Ground state of 3 logarithmic charges on the half-line x > −3 beside 2 fixed charges

3 classical unit charges move on the half-line x > −3, with the pair energy −ln|x − x′|. Each also has the energy U(x) = x − 2 ln|x + 3| − (3/2) ln|x|, from a uniform field, a charge 2 fixed at −3 and a charge 3/2 fixed at 0. Find the lowest energy E₀, and how many charges lie on each side of 0.

Bounds, including the cost of any other n, are rounded outwards (lower ones down, upper ones up). Gaps come from the printed bounds.

With the order fixed, and the number n of charges left of 0, every term is convex, so the energy lies above its tangent plane and a stationary point is that sector's minimum. Following Stieltjes, let y = Π(x − x_i). The force on x_i from the other mobile charges is y″/(2y′), and must equal U′ = 1 − 2/(x + 3) − (3/2)/x. So (x² + 3x)y″ + (−2x² + x + 9)y′ vanishes at all 3 zeros of y, and is a multiple of y. The leading power fixes the factor as −6x + λ, with λ still free.

Moving −6xy to the left leaves a tridiagonal eigenvalue problem for λ:
1 ↦ 6x
x ↦ 4x² + x + 9
x² ↦ 2x³ + 4x² + 24x
x³ ↦ 9x³ + 45x²
The leading minors of λ minus this matrix, by the three-term recursion, are
λ
λ² − λ − 54
λ³ − 5λ² − 146λ + 216
λ⁴ − 14λ³ − 191λ² + 1620λ + 2916

The last has 4 real roots. Each gives a y with a different n, as isolating its zeros in interval arithmetic shows, so every sector is covered. Σx and E use the unrounded zeros.
λ | Σx | zeros | n | E, at least
−11.864 | 10.432 | 1.2, 3.112, 6.12 | 0 | −8.5161
−1.552 | 5.276 | −2.051, 2.141, 5.187 | 1 | −11.312884
8.274 | 0.363 | −2.304, −1.363, 4.03 | 2 | −11.0757
19.141 | −5.071 | −2.453, −1.745, −0.873 | 3 | −7.7807
Each sector attains its E, so −11.312884 ≤ E₀ ≤ −11.312883, with n = 1. Any other n costs at least 0.23 more. For n = 1, y ≈ x³ − 5.276x² − 3.927x + 22.77.

Cluster bounds, for comparison. Averaging over all subsets of m charges, E is 6/(m(m − 1)) times the mean energy of a subset in the weaker field tU, with t = (m − 1)/2. The same equation gives a subset's minimum. The last column is the gap per pair, relative to the unit coupling.
m | t | best positions | minimum | factor | lower bound | gap
2 | 1/2 | −2.034, 3.959 | −4.29803 | 3 | −12.895 | 53%